Blume–Emery–Griffiths model on the rhombohedral lattice of chains, with J₁, J₂, J₃, K₁, h and D

The infinite rhombohedral lattice of chains consists of the integer points (x, y, z) with x − y ≡ z mod 3, with metric R² = 10x² + 10xy + 10y² + z². Each site has a spin S = 0 or ±1, and H = Σ J SᵢSⱼ + Σ K Sᵢ²Sⱼ² + Σ D Sᵢ² − Σ h Sᵢ, counting each pair once, with couplings labelled by symmetry class.

class | R² | example | pairs per site
1 | 9 | (0,0,0) to (0,0,3) | 1
2 | 11 | (0,0,0) to (1,0,1) | 3
3 | 14 | (0,0,0) to (0,1,2) | 3

Bound the ground-state energy per site, E₀, for (J₁, J₂, J₃, K₁, h, D) = (4, −4, 1, 2, 2, 5), (5, −2, 3, 1, 5, 1) and (8, −3, 4, −3, 4, 14).

With spatial averages M = ⟨S⟩, Q = ⟨S²⟩, C = ⟨SᵢSⱼ⟩ and X = ⟨Sᵢ²Sⱼ²⟩, the energy per site is E = J₁C₁ + 3J₂C₂ + 3J₃C₃ + K₁X₁ − hM + DQ. An inequality that holds in every state of a small cluster can be averaged over all the cluster's symmetry images. That makes it a linear constraint on these moments in any configuration, periodic or not. Below, a, b, c, … are the values on a cluster's sites, in order, and brackets give the classes of their pairs. Each step adds a constraint that the last optimum violates, and minimizes E again. The steps were picked from a wider search, with the final certificate known.

For (4, −4, 1, 2, 2, 5), E = −2M + 5Q + 4C₁ − 12C₂ + 3C₃ + 2X₁. Term by term, E ≥ −21 at the moments (M, Q, C₁, C₂, C₃, X₁) = (1, 0, −1, 1, −1, 0).
On the site a (0,0,0), the integer N = a has ⟨N⟩ = M and ⟨N²⟩ = Q, so N(N−1) ≥ 0 gives L₁ = −M + Q ≥ 0. It was −1 at the last optimum; now linear programming gives E ≥ −19 at (0, 0, −1, 1, −1, 0).
On (0,0,0), (1,0,1) [in class 2], (a−b)(a−b−1) ≥ 0 gives L₂ = Q − C₂ ≥ 0. It was −1; now E ≥ −16 at (1, 1, −1, 1, −1, 0).
On (0,0,0), (0,0,3) [in class 1], (a+b)(a+b−1) ≥ 0 gives L₃ = −M + Q + C₁ ≥ 0. It was −1; now E ≥ −14 at (0, 1, −1, 1, −1, 0).
On the sites of L₃, ab + a²b² ≥ 0 in all 3² states, so L₄ = C₁ + X₁ ≥ 0. It was −1; now E ≥ −12 at (1, 1, 0, 1, −1, 0).
On the triangle a (0,0,0), b (1,0,1), c (0,1,2) [ab, bc in class 2; ac in 3], (a−b+c)(a−b+c−1) ≥ 0 gives L₅ = −M + 3Q − 4C₂ + 2C₃ ≥ 0. It was −4; now E ≥ −15/2 at (0, 1, −1, 1, 1/2, 1).
On the sites of L₅, −ab + ac − bc ≥ −1 in all 3³ states, so L₆ = 1 − 2C₂ + C₃ ≥ 0. It was −1/2; now E ≥ −6 at (1, 1, 0, 1, 1, 0).
On the parallelogram a (0,1,−1), b (0,0,0), c (0,1,2), d (0,0,3), add these lines, whose means follow the arrows:
  −(a + d) → −2M
  a² + b² + c² + d² → 4Q
  2(ac + bd) → 4C₁
  −2(ab + cd) → −4C₂
  −3bc → −3C₃
Over 3⁴ states the least sum is −1, so L₇ = 1 − 2M + 4Q + 4C₁ − 4C₂ − 3C₃ ≥ 0. It was −4; now E ≥ −11/3 at (0, 2/3, 0, 2/3, 1/3, 0).
On the tetrahedron a (0,0,0), b (1,0,1), c (0,1,2), d (0,0,3) [ad in 1; ab, bc, cd in 2; ac, bd in 3], b² + c² − 2ab + 2ac − ad − 3bc + 2bd − 2cd + a²d² ≥ −1 in all 3⁴ states, so L₈ = 1 + 2Q − C₁ − 7C₂ + 4C₃ + X₁ ≥ 0. It was −1; now E ≥ −24/7 at (1/7, 5/7, −4/7, 3/7, −1/7, 4/7).
The certificate is E + 24/7 = (2/7)L₃ + (11/7)L₄ + (3/7)L₅ + (33/14)L₆ + (9/14)L₇ + (3/7)L₈, in which no term is negative. From above, a search of periodic cells suggests S = −1 where z ≡ 0, 1 mod 7; S = 0 for 2, 6; otherwise S = +1 (7-site cell). Per cell SᵢSⱼ sums to −4 over 7, 9 over 21 and −3 over 21 pairs, which matches the optimum, so E₀ = −24/7.
Relative to the ordering energy (a uniformly random configuration’s energy minus this one’s), 38/9 + 24/7 = 482/63, the gap went 230%, 204%, 164%, 138%, 112%, 53%, 34%, 3.1%, 0, and dropping one constraint reopens it to 0.93% (L₃), 17% (L₄), 1.5% (L₅), 10% (L₆), 34% (L₇) or 3.1% (L₈). As C₃ = −1/7 − (4/7)L₃ + (6/7)L₄ + (8/7)L₅ + (9/7)L₆ − (2/7)L₇ − (6/7)L₈, any configuration within ε of E₀ has −1/7 − 2ε ≤ C₃ ≤ −1/7 + (8/3)ε.

For (5, −2, 3, 1, 5, 1), E = −5M + Q + 5C₁ − 6C₂ + 9C₃ + X₁. With L₁ to L₈, E ≥ −25/2 at (1/2, 1, −1/2, 0, −1, 1/2).
On the sites of L₃, −a² − b² + a²b² ≥ −1 in all 3² states, so L₉ = 1 − 2Q + X₁ ≥ 0. It was −1/2; now E ≥ −12 at (1, 1, 0, 0, −1, 1).
On (0,0,0), (0,1,2) [in class 3], −a − b + ab ≥ −1 in all 3² states, so L₁₀ = 1 − 2M + C₃ ≥ 0. It was −2, but (0, 1, −1, 0, −1, 1) still reaches −12.
On (0,0,0), (1,0,1), (0,0,3) [ac in 1; ab in 2; bc in 3], a² + c² + ab + ac + bc − a²c² ≥ 0 in all 3³ states, so L₁₁ = 2Q + C₁ + C₂ + C₃ − X₁ ≥ 0. It was −1; now E ≥ −46/5 at (1/5, 4/5, −3/5, 1/5, −3/5, 3/5).
On the sites of L₇, add:
  −2(a + d) − 4(b + c) → −12M
  5(b² + c²) + a² + d² → 12Q
  5(ac + bd) → 10C₁
  3(ab + cd) → 6C₂
  8bc → 8C₃
  −(a²c² + b²d²) → −2X₁
Over 3⁴ states the least sum is −2, so L₁₂ = 1 − 6M + 6Q + 5C₁ + 3C₂ + 4C₃ − X₁ ≥ 0. It was −4/5; now E ≥ −43/5 at (1/5, 1, −3/5, 1/5, −3/5, 1).
The certificate is E + 43/5 = (47/10)L₆ + (29/10)L₉ + (1/10)L₁₀ + L₁₁ + (4/5)L₁₂ + (1/10)(1 − X₁). Take S = −1 where z ≡ 0, 1 mod 5; otherwise S = +1 (5-site cell). Per cell SᵢSⱼ sums to −3 over 5, 3 over 15 and −9 over 15 pairs, which matches the optimum, so E₀ = −43/5.
Relative to the ordering energy, 10/9 + 43/5 = 437/45, the gap went 40%, 35%, 35%, 6.2%, 0, and dropping one constraint reopens it to 15% (L₆), 14% (L₉), 0.69% (L₁₀), 9.3% (L₁₁) or 6.2% (L₁₂). The simpler choice of S = −1 where x + z ≡ 0 mod 2; otherwise S = +1 (2-site cell) has moments (0, 1, −1, 1/3, −1/3, 1), so the certificate's nonzero terms are L₁₀ = 2/3 and L₁₂ = 2/3, and it lies (1/10)·(2/3) + (4/5)·(2/3) = 3/5 above the lower bound.

For (8, −3, 4, −3, 4, 14), E = −4M + 14Q + 8C₁ − 9C₂ + 12C₃ − 3X₁. With L₁ to L₁₂, E ≥ −56/11 at (1/11, 8/11, −7/11, 3/11, −5/11, 7/11).
On a (0,0,−3), b (0,1,−1), c (0,0,0), d (1,0,1), e (0,0,3), add:
  −(a + b + c + d + e) → −5M
  3(a² + c² + e²) + b² + d² → 11Q
  2(ac + ce) → 4C₁
  2(ab + bd + de) → 6C₃
  −2(a²c² + c²e²) → −4X₁
Over 3⁵ states the least sum is 0, so L₁₃ = −5M + 11Q + 4C₁ + 6C₃ − 4X₁ ≥ 0. It was −3/11; now E ≥ −5 at (0, 2/3, −2/3, 1/3, −1/3, 2/3).
The certificate is E + 5 = L₃ + 2L₄ + (1/2)L₅ + 5L₆ + 3L₁₁ + (1/2)L₁₃. Take S = −1 where z ≡ 0, 1 mod 6; S = +1 for 3, 4; otherwise S = 0 (6-site cell). Per cell SᵢSⱼ sums to −4 over 6, 6 over 18 and −6 over 18 pairs, which matches the optimum, so E₀ = −5.
Relative to the ordering energy, 8 + 5 = 13, the gap went 0.70%, 0, and dropping one constraint reopens it to 0.48% (L₃), 2.6% (L₄), 12% (L₆), 20% (L₁₁) or 0.70% (L₁₃). Dropping just L₅ costs nothing. For general couplings the multipliers are J₁ − 2J₂ − 4J₃ − K₁ on L₃, J₂ + 2J₃ + K₁ on L₄, (2K₁ + 5D − 2J₁ − 6J₂ − 12J₃ − 3h)/12 on L₅, (2J₁ − 3J₂ + 3J₃ − 2K₁ − 2D)/3 on L₆, (2J₁ − 3J₂ − 6J₃ − 2K₁ − 3h + D)/3 on L₁₁ and (6J₂ + 12J₃ + 2K₁ + 3h − 2J₁ − D)/12 on L₁₃. Varying K₁ alone, the proof holds for −5 ≤ K₁ ≤ −2.

The searches whose results were kept took 1 s.